Completing the square for a linear rotor in an axial field

(a) A linear rotor has H = L² + V with V = −cos²θ, in units of its rotational constant. E₀ is its lowest energy. Bound E₀ from below by factorizing H, and from above by a trial state.
(b) As in (a), with V = −6 cos²θ.

Bounds are rounded outwards (lower ones down, upper ones up). Gaps, and the percentages by which bounds miss, come from the rounded numbers as printed.

(a) The ground state has no node, so work among functions of θ alone. Here ∇²ψ = ψ″ + ψ′ cot θ, with weight sin θ. With c = cos θ ∈ [−1, 1], V = −c².

For real W(θ), integrating ‖ψ′ + Wψ‖² by parts gives H = A†A + U, with A = d/dθ + W and U = V + div W − W², where div W = W′ + W cot θ. As A†A ≥ 0, E₀ ≥ inf U, and a number lies under U if the difference can be written with no negative term.

With W = ac sin θ, U = a²c⁴ + (−a² + 3a − 1)c² − a, and inf U is largest near a = 0.342. For W = (c/3) sin θ,
  div W = c² − 1/3 and W² = c²/9 − c⁴/9
  U = c⁴/9 − c²/9 − 1/3
  U + 13/36 = c⁴/9 − c²/9 + 1/36 = (1/9)(c² − 1/2)² ≥ 0
so E₀ ≥ −13/36 > −0.36112.

With W = (bc³ + ac) sin θ, U = b²c⁸ + (2ab − b²)c⁶ + (a² − 2ab + 5b)c⁴ + (−a² + 3a − 3b − 1)c² − a, and inf U is largest near a = 0.348 and b = −0.0229. For W = (7c/20 − c³/40) sin θ,
  div W = −c⁴/8 + 9c²/8 − 7/20 and W² = −c⁸/1600 + 29c⁶/1600 − 7c⁴/50 + 49c²/400
  U = c⁸/1600 − 29c⁶/1600 + 3c⁴/200 + c²/400 − 7/20
  U + 7/20 = c⁸/1600 − 29c⁶/1600 + 3c⁴/200 + c²/400 = c²(1 − c²)[c²(7/400 − c²/1600) + 1/400] ≥ 0
so E₀ ≥ −7/20 = −0.35.

Upper bound. The mean energy of any trial state is at least E₀. Take ψ = 1 + 3c²/16, so that ψ′ = −(3c/8) sin θ. Averaging over the normalized measure, ⟨cⁿ⁺²⟩/⟨cⁿ⟩ = (n + 1)/(n + 3) and odd moments vanish, so ⟨c²⟩ = 1/3, ⟨c⁴⟩ = 1/5 and ⟨c⁶⟩ = 1/7. Then
  norm = ⟨9c⁴/256 + 3c²/8 + 1⟩ = 9/1280 + 1/8 + 1 = 1449/1280
  kinetic = ⟨−9c⁴/64 + 9c²/64⟩ = −9/320 + 3/64 = 3/160
  potential = ⟨−9c⁶/256 − 3c⁴/8 − c²⟩ = −9/1792 − 3/40 − 1/3 = −11111/26880
and E₀ ≤ (3/160 − 11111/26880)/(1449/1280) < −0.34858.

So −0.35000 ≤ E₀ ≤ −0.34858, a gap of 0.22% of the zero-point energy (0.651). Numerically (uncertified) E₀ ≈ −0.348602. On the same scale the lower bounds −0.36112 and −0.35000 miss it by 1.9% and 0.21%, and the upper by 0.0034%. In the numerical state, and for the last W, ⟨A†A⟩ makes up under 1% of E₀ + 7/20 and ⟨U + 7/20⟩ the rest.

(b) With c = cos θ ∈ [−1, 1], V = −6c².

With W = ac sin θ, U = a²c⁴ + (−a² + 3a − 6)c² − a, and inf U is largest near a = 1.77. For W = (5c/3) sin θ,
  div W = 5c² − 5/3 and W² = 25c²/9 − 25c⁴/9
  U = 25c⁴/9 − 34c²/9 − 5/3
  U + 74/25 = 25c⁴/9 − 34c²/9 + 97/75 = (25/9)(c² − 17/25)² + 2/225 ≥ 0
so E₀ ≥ −74/25 = −2.96.

With W = (bc³ + ac) sin θ, U = b²c⁸ + (2ab − b²)c⁶ + (a² − 2ab + 5b)c⁴ + (−a² + 3a − 3b − 6)c² − a, and inf U is largest near a = 2.29 and b = −0.629. For W = (9c/4 − 7c³/12) sin θ,
  div W = −35c⁴/12 + 17c²/2 − 9/4 and W² = −49c⁸/144 + 427c⁶/144 − 123c⁴/16 + 81c²/16
  U = 49c⁸/144 − 427c⁶/144 + 229c⁴/48 − 41c²/16 − 9/4
  U + 132/49 = (c² − 3/7)²[(1 − c²)(7/3 − 49c²/144) + 1/12] ≥ 0
so E₀ ≥ −132/49 > −2.69388.

Upper bound. Take ψ = 1 + 2c², so that ψ′ = −4c sin θ. Averaging over the normalized measure, ⟨cⁿ⁺²⟩/⟨cⁿ⟩ = (n + 1)/(n + 3) and odd moments vanish, so ⟨c²⟩ = 1/3, ⟨c⁴⟩ = 1/5 and ⟨c⁶⟩ = 1/7. Then
  norm = ⟨4c⁴ + 4c² + 1⟩ = 4/5 + 4/3 + 1 = 47/15
  kinetic = ⟨−16c⁴ + 16c²⟩ = −16/5 + 16/3 = 32/15
  potential = ⟨−24c⁶ − 24c⁴ − 6c²⟩ = −24/7 − 24/5 − 2 = −358/35
and E₀ ≤ (32/15 − 358/35)/(47/15) = −850/329 < −2.58358.

A more flexible state does better. Take ψ = 1 + 6c²/5 + 3c⁴/5, so that ψ′ = (−12c³/5 − 12c/5) sin θ. With ⟨c⁸⟩ = 1/9 and ⟨c¹⁰⟩ = 1/11 as well,
  norm = ⟨9c⁸/25 + 36c⁶/25 + 66c⁴/25 + 12c²/5 + 1⟩ = 1/25 + 36/175 + 66/125 + 4/5 + 1 = 2252/875
  kinetic = ⟨−144c⁸/25 − 144c⁶/25 + 144c⁴/25 + 144c²/25⟩ = −16/25 − 144/175 + 144/125 + 48/25 = 1408/875
  potential = ⟨−54c¹⁰/25 − 216c⁸/25 − 396c⁶/25 − 72c⁴/5 − 6c²⟩ = −54/275 − 24/25 − 396/175 − 72/25 − 2 = −15976/1925
and E₀ ≤ (1408/875 − 15976/1925)/(2252/875) = −16098/6193 < −2.59938.

So −2.69388 ≤ E₀ ≤ −2.59938, a gap of 2.8% of the zero-point energy (3.40). Numerically (uncertified) E₀ ≈ −2.599669. On the same scale the lower bounds −2.96000 and −2.69388 miss it by 11% and 2.8%, and the upper bounds −2.58358 and −2.59938 by 0.47% and 0.0085%. In the numerical state, and for the last W, ⟨A†A⟩ makes up 2% of E₀ + 132/49 and ⟨U + 132/49⟩ the other 98%.